Onsager's bound for Md⁴²⁺

In atomic units and in the continuum, 59 electrons around a fixed charge 101 have H = Σ (pᵢ²/2 − 101/rᵢ) + Σ 1/rᵢⱼ, with 1711 pairs. Bound the lowest energy E.

Final and intermediate bounds are rounded outwards (lower ones down, upper ones up), with their coefficients rounded in the safe direction. Gaps and percentages come from the printed numbers.

1. Bare shells. The repulsion is positive and can be dropped. The levels −10201/(2n²), with 2n² places each, fill as 2, 8, 18, 31, so E ≥ −(10201/2)·(2 + 8/4 + 18/9 + 31/16) ≥ −40490.

2. Screened shells. Let v = δ/(e^(δr) − 1). Lowering the centrifugal 1/r² to v² + δv makes −101v solvable (Eckart), with levels −(101/n − nδ/2)²/2 for all ℓ < n. Once n²δ ≥ 202 a level counts as 0, which is higher. Their filled sum is at least
S = −(101 − δ/2)² − 4(101/2 − δ)² − 9(101/3 − 3δ/2)² − (31/2)(101/4 − 2δ)² = −1295527/32 + 5959δ/2 − 173δ²/2.
A cloud with potential Q(1/r − v) turns p²/2 − 101/r into Q/101 of the screened operator plus 1 − Q/101 of the bare one, and each is filled separately.

3. One kernel for everything. The kernel w = 1/r − v has a positive Fourier transform (Mathieu's inequality), and w(0) = δ/2. So the w-energy of 59 unit charges and a central −Q, self-energies included, isn't negative: Σ 1/rᵢⱼ ≥ QΣ w(rᵢ) − (59 + Q²)δ/4. Here and below, the rows show the best Q from a scan of integers, and a few others.
Q = 29: E ≥ (29/101)S − (72/101)·40490 − (59/4 + 841/4)δ ≥ −40490 + 630.5δ − 24.84δ², at least −36500 for δ = 13.
Q = 40: E ≥ (40/101)S − (61/101)·40490 − (59/4 + 1600/4)δ ≥ −40490 + 765.2δ − 34.26δ², at least −36220 for δ = 11.
Q = 59: E ≥ (59/101)S − (42/101)·40490 − (59/4 + 3481/4)δ ≥ −40490 + 855.5δ − 50.53δ², at least −36870 for δ = 8.5.

4. Onsager's inequality. The kernel (1 − e^(−μr))/r < 1/r is positive definite, and completing its square about a potential u(r)/r with u(0) = 0 gives Σ 1/rᵢⱼ ≥ Σ u(rᵢ)/rᵢ − ½∫(u′² + u″²/μ²)dr − 59μ/2. For u = Q(1 − rv) the integral term is Q²(δ + δ³/(5μ²))(15 − π²)/36, and (15 − π²)/36 < 1/7. The best μ/δ is near (4Q²/2065)^(1/3).
Q = 29, μ = 1.2δ: E ≥ (29/101)S − (72/101)·40490 − (841/7 + 841/(35·1.2²) + 59·1.2/2)δ ≥ −40490 + 683.2δ − 24.84δ², at least −35800 for δ = 14.
Q = 44, μ = 1.6δ: E ≥ (44/101)S − (57/101)·40490 − (1936/7 + 1936/(35·1.6²) + 59·1.6/2)δ ≥ −40490 + 952.6δ − 37.69δ², at least −34480 for δ = 13.
Q = 59, μ = 1.9δ: E ≥ (59/101)S − (42/101)·40490 − (3481/7 + 3481/(35·1.9²) + 59·1.9/2)δ ≥ −40490 + 1159δ − 50.53δ², at least −33860 for δ = 11.
Q = 67, μ = 2.1δ: E ≥ (67/101)S − (34/101)·40490 − (4489/7 + 4489/(35·2.1²) + 59·2.1/2)δ ≥ −40490 + 1244δ − 57.39δ², at least −33760 for δ = 11.

5. A trial state. For this bound, take the filling 1s² 2p⁶ 2s² 3d¹⁰ 3s² 3p⁶ 4f¹⁴ 4s² 4p⁶ 4d⁹, which needn't be the atom's own. Average over determinants and drop exchange. By Newton's theorem each pair repels by at most ⟨1/r⟩ of its later member, so each subshell sees a point charge Z* and can be hydrogenic. Within a nodeless one there is a further factor 1 − C(4n, 2n)/16ⁿ, at most 5/8 for 1s, 0.73 for 2p, 0.78 for 3d and 0.81 for 4f. Some combination of hydrogenic 3d and 4d is orthogonal to the 3d already chosen, and serves as 4d with energy at most −Z*²/32; likewise for 2s, 3s, 3p, 4s and 4p.
1s²: Z* = 101 − 5/16 = 100.6875, energy −2·100.6875²/2 ≤ −10137
2p⁶: Z* = 101 − 2 − 2.5·0.73 = 97.175, energy −6·97.175²/8 ≤ −7082
2s²: Z* = 101 − 8 − 0.5 = 92.5, energy −2·92.5²/8 ≤ −2139
3d¹⁰: Z* = 101 − 10 − 4.5·0.78 = 87.49, energy −10·87.49²/18 ≤ −4252
3s²: Z* = 101 − 20 − 0.5 = 80.5, energy −2·80.5²/18 ≤ −720
3p⁶: Z* = 101 − 22 − 2.5 = 76.5, energy −6·76.5²/18 ≤ −1950
4f¹⁴: Z* = 101 − 28 − 6.5·0.81 = 67.735, energy −14·67.735²/32 ≤ −2007
4s²: Z* = 101 − 42 − 0.5 = 58.5, energy −2·58.5²/32 ≤ −213
4p⁶: Z* = 101 − 44 − 2.5 = 54.5, energy −6·54.5²/32 ≤ −556
4d⁹: Z* = 101 − 50 − 4 = 47, energy −9·47²/32 ≤ −621
The sum is −29677, and rounding up, E ≤ −29670.

Result: −33760 ≤ E ≤ −29670. Relative to the trial state's total binding, 29670, the gaps are 36.5% (no repulsion), 22.1% (Onsager, one kernel) and 13.8% (Onsager). Screening with Q = 67 closes 62.2% of the first gap.

Uncertified slack: at Q = 67 and δ = 11 the true one-particle levels are 1s² −4742, 2s² −947, 2p⁶ −940, 3s² −287, 3p⁶ −281, 3d¹⁰ −269, 4s² −101, 4p⁶ −97, 4d¹⁰ −88, 4f¹³ −73. They sum to about −24581, against (67/101)S − (34/101)·40490 ≈ −25688, so step 2 loses 1107. A numerical mean field with exchange gives −31095, which is 1425 below the trial bound. That leaves 1558 of the gap 4090 to Onsager's step and that estimate's own error.

Second case. Onsager's bound for Cn⁵³⁺. 59 electrons around a fixed charge 112 have H = Σ (pᵢ²/2 − 112/rᵢ) + Σ 1/rᵢⱼ, with 1711 pairs.

1. Bare shells. The levels −6272/n², with 2n² places each, fill as 2, 8, 18, 31, so E ≥ −6272·(2 + 8/4 + 18/9 + 31/16) ≥ −49790.

2. Screened shells. Their filled sum is at least
S = −(112 − δ/2)² − 4(56 − δ)² − 9(112/3 − 3δ/2)² − (31/2)(28 − 2δ)² = −49784 + 3304δ − 173δ²/2.

3. Onsager's inequality. The kernel (1 − e^(−μr))/r < 1/r is positive definite, and completing its square about a potential u(r)/r with u(0) = 0 gives Σ 1/rᵢⱼ ≥ Σ u(rᵢ)/rᵢ − ½∫(u′² + u″²/μ²)dr − 59μ/2. The best μ/δ is near (4Q²/2065)^(1/3).
Q = 29, μ = 1.2δ: E ≥ (29/112)S − (83/112)·49790 − (841/7 + 841/(35·1.2²) + 59·1.2/2)δ ≥ −49790 + 683.2δ − 22.40δ², at least −44590 for δ = 15.
Q = 44, μ = 1.6δ: E ≥ (11/28)S − (17/28)·49790 − (1936/7 + 1936/(35·1.6²) + 59·1.6/2)δ ≥ −49790 + 952.6δ − 33.99δ², at least −43120 for δ = 14.
Q = 59, μ = 1.9δ: E ≥ (59/112)S − (53/112)·49790 − (3481/7 + 3481/(35·1.9²) + 59·1.9/2)δ ≥ −49790 + 1159δ − 45.57δ², at least −42430 for δ = 13.
Q = 67, μ = 2.1δ: E ≥ (67/112)S − (45/112)·49790 − (4489/7 + 4489/(35·2.1²) + 59·2.1/2)δ ≥ −49790 + 1244δ − 51.75δ², at least −42320 for δ = 12.

4. A trial state.
1s²: Z* = 112 − 5/16 = 111.6875, energy −2·111.6875²/2 ≤ −12474
2p⁶: Z* = 112 − 2 − 2.5·0.73 = 108.175, energy −6·108.175²/8 ≤ −8776
2s²: Z* = 112 − 8 − 0.5 = 103.5, energy −2·103.5²/8 ≤ −2678
3d¹⁰: Z* = 112 − 10 − 4.5·0.78 = 98.49, energy −10·98.49²/18 ≤ −5389
3s²: Z* = 112 − 20 − 0.5 = 91.5, energy −2·91.5²/18 ≤ −930
3p⁶: Z* = 112 − 22 − 2.5 = 87.5, energy −6·87.5²/18 ≤ −2552
4f¹⁴: Z* = 112 − 28 − 6.5·0.81 = 78.735, energy −14·78.735²/32 ≤ −2712
4s²: Z* = 112 − 42 − 0.5 = 69.5, energy −2·69.5²/32 ≤ −301
4p⁶: Z* = 112 − 44 − 2.5 = 65.5, energy −6·65.5²/32 ≤ −804
4d⁹: Z* = 112 − 50 − 4 = 58, energy −9·58²/32 ≤ −946
The sum is −37562, and rounding up, E ≤ −37560.

Result: −42320 ≤ E ≤ −37560. Relative to the trial state's total binding, 37560, the gaps are 32.6% (no repulsion) and 12.7% (Onsager). Screening with Q = 67 closes 61.1% of the first gap.

Uncertified slack: at Q = 67 and δ = 12 the true one-particle levels are 1s² −5881, 2s² −1209, 2p⁶ −1202, 3s² −390, 3p⁶ −383, 3d¹⁰ −370, 4s² −151, 4p⁶ −146, 4d¹⁰ −136, 4f¹³ −120. They sum to about −32268, against (67/112)S − (45/112)·49790 ≈ −33520, so step 2 loses 1252. A numerical mean field with exchange gives −39229, which is 1669 below the trial bound. That leaves 1839 of the gap 4760 to Onsager's step and that estimate's own error.